A particle in a wavy disc with the harmonic 3

A hard wall follows (ρ cos t, ρ sin t), with ρ = 1 + 0.1 cos 3t. Bound the lowest eigenvalue λ of the continuum −∇² inside.

Bounds, including those on the sums u and v, are rounded outwards (lower ones down, upper ones up). Percentages come from the printed bounds.

The area is 1.005π, so Faber–Krahn gives λ ≥ 5.754. In polar coordinates, these two sums solve −∇²ψ = k²ψ exactly, for k = 2.43 and 2.45:

u = J₀(2.43r) + 0.63 J₃(2.43r) cos 3θ − 4.9 J₆(2.43r) cos 6θ + 260 J₉(2.43r) cos 9θ
v = J₀(2.45r) + 0.62 J₃(2.45r) cos 3θ − 4.7 J₆(2.45r) cos 6θ + 250 J₉(2.45r) cos 9θ

Along the part of the wall that symmetry doesn't repeat, with each term rounded to four decimals and left out if that gives zero:

t | r | u on the wall | v on the wall
0° | 1.100 | −0.1304 + 0.1569 − 0.0299 + 0.0081 = 0.0047 | −0.1402 + 0.1569 − 0.0300 + 0.0084 = −0.0049
10° | 1.087 | −0.1156 + 0.1325 − 0.0140 = 0.0029 | −0.1255 + 0.1326 − 0.0140 = −0.0069
20° | 1.050 | −0.0736 + 0.0713 + 0.0116 − 0.0054 = 0.0039 | −0.0838 + 0.0713 + 0.0116 − 0.0056 = −0.0065
30° | 1.000 | −0.0130 + 0.0177 = 0.0047 | −0.0232 + 0.0177 = −0.0055
40° | 0.950 | 0.0510 − 0.0572 + 0.0066 + 0.0023 = 0.0027 | 0.0408 − 0.0573 + 0.0067 + 0.0024 = −0.0074
50° | 0.913 | 0.0995 − 0.0904 − 0.0053 = 0.0038 | 0.0894 − 0.0907 − 0.0053 = −0.0066
60° | 0.900 | 0.1176 − 0.1008 − 0.0098 − 0.0014 = 0.0056 | 0.1076 − 0.1012 − 0.0098 − 0.0015 = −0.0049

A fine grid with a bound on the second derivative proves u ≥ 0.0025 and v ≤ −0.0048 on the whole wall. As v(0) = 1, a nodal domain of v lies inside, so λ ≤ 2.45² = 6.0025. If u were negative somewhere inside, that nodal domain would have the level 2.43², and so by Faber–Krahn an area of at least 0.9793π. For r ≤ 0.2, |Jₘ(x)| ≤ (x/2)ᵐ/m! gives u ≥ J₀(0.486) − 0.002 > 0. The remaining area 0.965π is too small. So u is positive, and by Barta λ ≥ 2.43² = 5.9049. Linear programs for the coefficients, which must leave a margin for the gaps in the grid, give:

highest order | lower | upper | gap/upper | time
0 | 4.77 | 7.14 | 33% | 0.2 s
3 | 5.78 | 6.11 | 5.4% | 0.3 s
6 | 5.901 | 5.983 | 1.4% | 0.3 s
12 | 5.9375 | 5.9457 | 0.14% | 0.3 s
21 | 5.94122 | 5.94195 | 0.012% | 0.6 s

The best lower bound, 5.94122, beats Faber–Krahn by 3.3%.